Ground-state bootstrap of coupled anharmonic modes

On the whole of ℝ³, with ħ = 1, H = ½(p_x² + p_y² + p_z²) + V and
  V = 0.5x⁴ + 0.5y² + 0.5y⁴ + 0.5z² + 0.5z⁴ + 0.1x³z − 0.5xyz − 0.5yz.
Bound the ground energy E₀ on both sides.

Bounds, including derived ones, are rounded outwards (lower ones down, upper ones up). Widths, growth factors and percentages come from the printed numbers, and keep two significant digits.

The partial derivatives of V are
  V_x = 2x³ + 0.3x²z − 0.5yz
  V_y = 2y³ − 0.5xz + y − 0.5z
  V_z = 0.1x³ + 2z³ − 0.5xy − 0.5y + z
Stationarity, ⟨[H, O]⟩ = 0, gives
  O = xp_x: ⟨p_x²⟩ = 2⟨x⁴⟩ + 0.3⟨x³z⟩ − 0.5⟨xyz⟩
  O = yp_y: ⟨p_y²⟩ = 2⟨y⁴⟩ − 0.5⟨xyz⟩ + ⟨y²⟩ − 0.5⟨yz⟩
  O = zp_z: ⟨p_z²⟩ = 0.1⟨x³z⟩ + 2⟨z⁴⟩ − 0.5⟨xyz⟩ − 0.5⟨yz⟩ + ⟨z²⟩
  O = p_x: 2⟨x³⟩ + 0.3⟨x²z⟩ − 0.5⟨yz⟩ = 0
  O = p_y: 2⟨y³⟩ − 0.5⟨xz⟩ + ⟨y⟩ − 0.5⟨z⟩ = 0
So E₀ = ⟨ε⟩, with ε = 1.5x⁴ + 0.3x³z + 1.5y⁴ + 1.5z⁴ − 1.25xyz + y² − yz + z².

Every state has ⟨O†O⟩ ≥ 0, and the ground state also has ⟨O†[H, O]⟩ ≥ 0, as O cannot lower its energy. For O = ∂_x + W, with a polynomial W, these are ⟨P⟩ ≥ 0 and ⟨N⟩ ≥ 0, where
  P = xV_x + W² − W_x, N = ½V_xx − 2WV_x + 0.5|∇W|², and likewise in the other variables.

From below:
  O = ∂_x + 0.9x − 0.1y² − 0.1yz − 0.1z²: P₁ = 2x⁴ + 0.3x³z + 0.01y⁴ + 0.02y³z + 0.03y²z² + 0.02yz³ + 0.01z⁴ − 0.18xy² − 0.68xyz − 0.18xz² + 0.81x² − 0.9
  O = ∂_y + 1.2y − 0.2z − 0.1xz: P₂ = 0.01x²z² + 2y⁴ − 0.74xyz + 0.04xz² + 2.44y² − 0.98yz + 0.04z² − 1.2
  O = ∂_z − 0.2y + 1.2z − 0.1xy: P₃ = 0.1x³z + 0.01x²y² + 2z⁴ + 0.04xy² − 0.74xyz + 0.04y² − 0.98yz + 2.44z² − 1.2
  ε − 0.5P₁ − 0.5P₂ − 0.5P₃ = 0.5x⁴ + 0.1x³z − 0.005x²y² − 0.005x²z² + 0.495y⁴ − 0.01y³z − 0.015y²z² − 0.01yz³ + 0.495z⁴ + 0.07xy² − 0.17xyz + 0.07xz² − 0.405x² − 0.24y² − 0.02yz − 0.24z² + 1.65
This is 1.42 plus a sum of squares, whose exact Gram matrix has size 9.
Hence E₀ ≥ 1.42.

From above:
  O = ∂_x + 2.2x: N₄ = −8.8x⁴ − 1.32x³z + 2.2xyz + 3x² + 0.3xz + 2.42
  O = ∂_y + 2.2y: N₅ = −8.8y⁴ + 2.2xyz − 1.4y² + 2.2yz + 2.92
  O = ∂_z + 2.2z: N₆ = −0.44x³z − 8.8z⁴ + 2.2xyz + 2.2yz − 1.4z² + 2.92
  −ε − 0.22N₄ − 0.24N₅ − 0.24N₆ + 0.03V_x − 0.01V_y = 0.436x⁴ + 0.096x³z + 0.612y⁴ + 0.612z⁴ + 0.06x³ + 0.009x²z − 0.29xyz − 0.02y³ − 0.66x² − 0.061xz − 0.664y² − 0.071yz − 0.664z² − 0.01y + 0.005z − 1.934
This equals −2.75 + vᵀGv, where the positive pivots of G's Gaussian elimination show that it is a sum of squares:
  v = (z², y², xz, x², z, y, x, 1), G = [0.612, 0, 0, −0.082, 0, 0, −0.0389, −0.338; 0, 0.612, 0, 0, 0, −0.01, 0, −0.4; 0, 0, 0.164, 0.048, 0.0389, −0.145, 0.0033, −0.03; −0.082, 0, 0.048, 0.436, 0.0012, 0, 0.03, −0.333; 0, 0, 0.0389, 0.0012, 0.012, −0.0355, −0.0005, 0.0025; 0, −0.01, −0.145, 0, −0.0355, 0.136, 0, −0.005; −0.0389, 0, 0.0033, 0.03, −0.0005, 0, 0.006, 0; −0.338, −0.4, −0.03, −0.333, 0.0025, −0.005, 0, 0.816], pivots ≈ 0.61, 0.61, 0.16, 0.41, 0.0025, 0.0033, 0.0018, 0.030
Hence E₀ ≤ 2.75.

Give weight 1 to x, y and z and weight 2 to each momentum. Both conditions, for all O up to a total weight, and stationarity, for products of two such O, form a semidefinite program in the moments. Its least and greatest ⟨H⟩ bound E₀, and its duals are checked exactly. The width between the bounds is relative to the zero-point energy, E₀ − min V ≈ 1.91.

constraints | free moments | lower | upper | width | seconds
⟨V⟩ with position moments only | 34 | −0.0001 | none | — | 0.04
weight 2, without ⟨O†[H, O]⟩ ≥ 0 | 28 | 1.53 | none | — | 0.05
weight 2 (13 operators) | 46 | 1.53 | 2.66 | 0.59 | 0.09
weight 3 (32 operators) | 134 | 1.9097 | 1.953 | 0.023 | 2
weight 4 (71 operators) | 263 | 1.912897 | 1.91349 | 3.1×10⁻⁴ | 27

Trial states give E₀ ≤ 1.9226 (Hartree product) and E₀ ≤ 1.912916 (24 oscillator states a variable). The bootstrap's upper bound passes the first at weight 4.

With constraints left out at weight 3, each bound's distance from the opposite end of the best interval, [1.912897, 1.912916], grows by the factor in brackets:

restriction | lower | upper
momenta appear in no product | 1.9041 (×2.7) | 2.54 (×16)
no O above weight 2 mixes variables | 1.898 (×4.6) | 1.969 (×1.4)
no O above weight 2 mixes three variables | 1.9096 (×1.0) | 1.953 (×1.0)
⟨O†O⟩ only without momenta | 0.76 (×360) | 2.53 (×15)
⟨O†O⟩ only to weight 2 | 1.53 (×120) | 2.65 (×18)

The same constraints bound other means. The further columns are uncertified.

mean of | certified at weight 3 | a loose optimum at weight 2, without ⟨O†[H, O]⟩ ≥ 0 | Hartree product state
x | [−0.009, 0.025] | 0.0095 | 0 within 10⁻⁴
y | [−0.009, 0.006] | −0.0015 | 0 within 10⁻⁴
z | [−0.008, 0.007] | −0.00095 | 0 within 10⁻⁴
x² | [0.347, 0.372] | 0.51 | 0.36
y² | [0.302, 0.314] | 0.39 | 0.31
z² | [0.302, 0.314] | 0.39 | 0.31
xy | [−0.008, 0.006] | −0.0020 | 0 within 10⁻⁴
yz | [0.0244, 0.0340] | 0.056 | 0 within 10⁻⁴
xz | [−0.015, −0.0006] | −0.0090 | 0 within 10⁻⁴

The covariance of x and y is in [−0.009, 0.007], which leaves its sign open. The variance of z is at least 0.301, so the dipole sum rule makes its polarizability at least 4 × 0.301² ≥ 0.362. A Gaussian with variances 0.35, 0.3 and 0.3 gives E₀ ≤ 1.9443, above the best upper bound by 1.6% of the zero-point energy.